Effective mass along ∇x from the ground state's density, in a simple cubic lattice with space group P4̄3m

In the infinite continuum, H = −∇² + (∇²√ρ)/√ρ has ground state √ρ, where

ρ = 1 + 0.3 C₁ + 0.3 C₂
C₁ = sin x sin y sin z
C₂ = sin 2x sin y sin z + cyclic

For small k along ∇x the lowest band is φ|k|². Bound φ = m/m*, which is also a mean-field condensate's superfluid fraction at this density. “+ cyclic” adds the two images, under x → y → z → x, of all the terms before it in its sum.

Bounds are rounded outwards (lower ones down, upper ones up). Percentages come from the printed numbers.

For periodic u, the state √ρ exp(iκ(x + u)) has energy κ²J, where J = ⟨ρ|∇(x + u)|²⟩ is a mean over the cell. The best u is exact to order κ², so φ = min J. Subdividing the cell proves 0.2 ≤ ρ ≤ 1.8, so φ ≥ 0.2. By Cauchy–Schwarz, any conserved current also gives a lower bound. A uniform one gives φ ≥ 1/⟨1/ρ⟩ ≥ 0.94, and straight streamlines (Leggett) the mean of each line's harmonic mean, φ ≥ 0.94. At fixed x, ρ averages to 1, so no u(x) improves on φ ≤ 1.

Any u has a residual r = ∇·ρ∇(x + u), and correcting it would lower J by exactly ⟨r (−∇·ρ∇)⁻¹ r⟩. Replacing ρ there by its extremes puts the minimum between J − R/0.2 and J − R/1.8, where R = ⟨r (−∇²)⁻¹ r⟩. These 32 waves are needed, with −∇²f = tf:

wave | t | mean square
f₁ = cos x sin y sin z | 3 | 1/8
f₂ = cos 2x sin y sin z | 6 | 1/8
f₃ = cos x sin 2y sin z + cos x sin y sin 2z | 6 | 1/4
f₄ = sin x | 1 | 1/2
f₅ = sin x cos y + sin x cos z | 2 | 1/2
f₆ = sin 2x | 4 | 1/2
f₇ = sin 2x cos y + sin 2x cos z | 5 | 1/2
f₈ = sin x cos 2y + sin x cos 2z | 5 | 1/2
f₉ = sin 2x cos y cos z | 6 | 1/8
f₁₀ = sin x cos 2y cos z + sin x cos y cos 2z | 6 | 1/4
f₁₁ = sin 2x cos 2y + sin 2x cos 2z | 8 | 1/2
f₁₂ = sin 3x | 9 | 1/2
f₁₃ = sin 2x cos 2y cos z + sin 2x cos y cos 2z | 9 | 1/4
f₁₄ = sin x cos 2y cos 2z | 9 | 1/8
f₁₅ = sin 3x cos y + sin 3x cos z | 10 | 1/2
f₁₆ = sin x cos 3y + sin x cos 3z | 10 | 1/2
f₁₇ = sin 2x cos 2y cos 2z | 12 | 1/8
f₁₈ = sin 3x cos 2y + sin 3x cos 2z | 13 | 1/2
f₁₉ = sin 2x cos 3y + sin 2x cos 3z | 13 | 1/2
f₂₀ = sin 3x cos 2y cos z + sin 3x cos y cos 2z | 14 | 1/4
f₂₁ = sin 2x cos 3y cos z + sin 2x cos y cos 3z | 14 | 1/4
f₂₂ = sin x cos 3y cos 2z + sin x cos 2y cos 3z | 14 | 1/4
f₂₃ = sin 4x | 16 | 1/2
f₂₄ = sin 3x cos 2y cos 2z | 17 | 1/8
f₂₅ = sin 2x cos 3y cos 2z + sin 2x cos 2y cos 3z | 17 | 1/4
f₂₆ = sin 3x cos 3y + sin 3x cos 3z | 18 | 1/2
f₂₇ = sin 4x cos 2y + sin 4x cos 2z | 20 | 1/2
f₂₈ = sin 2x cos 4y + sin 2x cos 4z | 20 | 1/2
f₂₉ = sin 3x cos 3y cos 2z + sin 3x cos 2y cos 3z | 22 | 1/4
f₃₀ = sin 2x cos 3y cos 3z | 22 | 1/8
f₃₁ = sin 4x cos 2y cos 2z | 24 | 1/8
f₃₂ = sin 2x cos 4y cos 2z + sin 2x cos 2y cos 4z | 24 | 1/4

∇x·∇C₁ = f₁ and ∇x·∇C₂ = 2 f₂ + f₃. So u = 0 has r = 0.3 f₁ + 0.6 f₂ + 0.3 f₃ and R = 0.3²×(1/8)/3 + 0.6²×(1/8)/6 + 0.3²×(1/4)/6 ≈ 0.01500, giving 0.925 ≤ φ ≤ 0.992, which gains nothing from below. Next vary u in f₁, f₂ and f₃.

−∇·(C₁∇f₁) = (1/4) f₆ − (1/2) f₁₁ + (3/4) f₁₇
−∇·(C₂∇f₁) = −(1/8) f₄ + (1/8) f₇ − (1/8) f₈ + (3/8) f₁₂ − (3/8) f₁₃ + (3/8) f₁₄ − (5/8) f₁₈ − (5/8) f₁₉ + (7/8) f₂₄ + (7/8) f₂₅
−∇·(C₁∇f₂) = −(1/4) f₄ + (1/2) f₈ + (3/4) f₁₂ − (3/4) f₁₄ − f₁₈ + (5/4) f₂₄
−∇·(C₂∇f₂) = −(1/8) f₅ + (3/8) f₁₀ + (5/8) f₁₅ + (5/8) f₁₆ − (7/8) f₂₀ − (7/8) f₂₂ + f₂₃ − (9/8) f₂₆ − (5/4) f₂₇ + (11/8) f₂₉ + (3/2) f₃₁
−∇·(C₁∇f₃) = (1/2) f₇ − (3/4) f₁₃ − f₁₉ + (5/4) f₂₅
−∇·(C₂∇f₃) = (1/8) f₅ + (1/2) f₆ + (3/4) f₉ − (3/8) f₁₀ − (1/2) f₁₁ + (5/8) f₁₅ − (5/8) f₁₆ − (7/8) f₂₀ − (7/4) f₂₁ + (7/8) f₂₂ − (9/8) f₂₆ − (5/4) f₂₈ + (11/8) f₂₉ + (11/4) f₃₀ + (3/2) f₃₂

With coefficients c₁, c₂ and c₃, J = 1 − 0.075 c₁ − 0.15 c₂ − 0.15 c₃ + 0.375 c₁² + 0.75 c₂² + 1.5 c₃². Near its minimum, u = 0.1 f₁ + 0.1 f₂ + 0.05 f₃ has J ≈ 0.98500 and
r = 0.01125 f₄ + 0.001875 f₅ − 0.015 f₆ − 0.01125 f₇ − 0.01125 f₈ − 0.01125 f₉ − 0.005625 f₁₀ + 0.0225 f₁₁ − 0.03375 f₁₂ + 0.0225 f₁₃ + 0.01125 f₁₄ − 0.028125 f₁₅ − 0.009375 f₁₆ − 0.0225 f₁₇ + 0.04875 f₁₈ + 0.03375 f₁₉ + 0.039375 f₂₀ + 0.02625 f₂₁ + 0.013125 f₂₂ − 0.03 f₂₃ − 0.06375 f₂₄ − 0.045 f₂₅ + 0.050625 f₂₆ + 0.0375 f₂₇ + 0.01875 f₂₈ − 0.061875 f₂₉ − 0.04125 f₃₀ − 0.045 f₃₁ − 0.0225 f₃₂.
Then R ≈ 0.000732 (its largest parts being 12% from f₁₈, 9.7% from f₂₆ and 8.6% from f₁₂), so 0.9813 ≤ φ ≤ 0.9846. The best u has the symmetry of ∇x·∇ρ, and all such waves up to a cutoff give:

symmetrized waves in u | J ≤ | φ ≥ | φ ≤ | width/(1 − φ) | time
13 with t ≤ 6 | 0.9849 | 0.9817 | 0.9846 | 18% | 0.8 ms
29 with t ≤ 12 | 0.9848 | 0.9823 | 0.9845 | 14% | 0.8 ms
65 with t ≤ 21 | 0.98427 | 0.98369 | 0.98420 | 3.2% | 5 ms
148 with t ≤ 38 | 0.984133 | 0.984077 | 0.984126 | 0.31% | 4 ms
326 with t ≤ 67 | 0.9841174 | 0.9841124 | 0.9841168 | 0.028% | 15 ms
516 with t ≤ 91 | 0.98411608 | 0.98411516 | 0.98411598 | 0.0052% | 39 ms

So 1.01614039 ≤ m*/m ≤ 1.01614125. Second order in ρ − 1 gives 1 − 0.01500, which is provably too high, by about 5.6% of 1 − φ.

Changing the modulation gives:

ρ | second order | certified φ
1 + 0.15 C₁ + 0.15 C₂ | 0.9963 | [0.9962, 0.9963]
1 + 0.3 C₂ | 0.9888 | [0.9884, 0.9885]
1 + 0.3 C₁ | 0.9963 | [0.9962, 0.9963]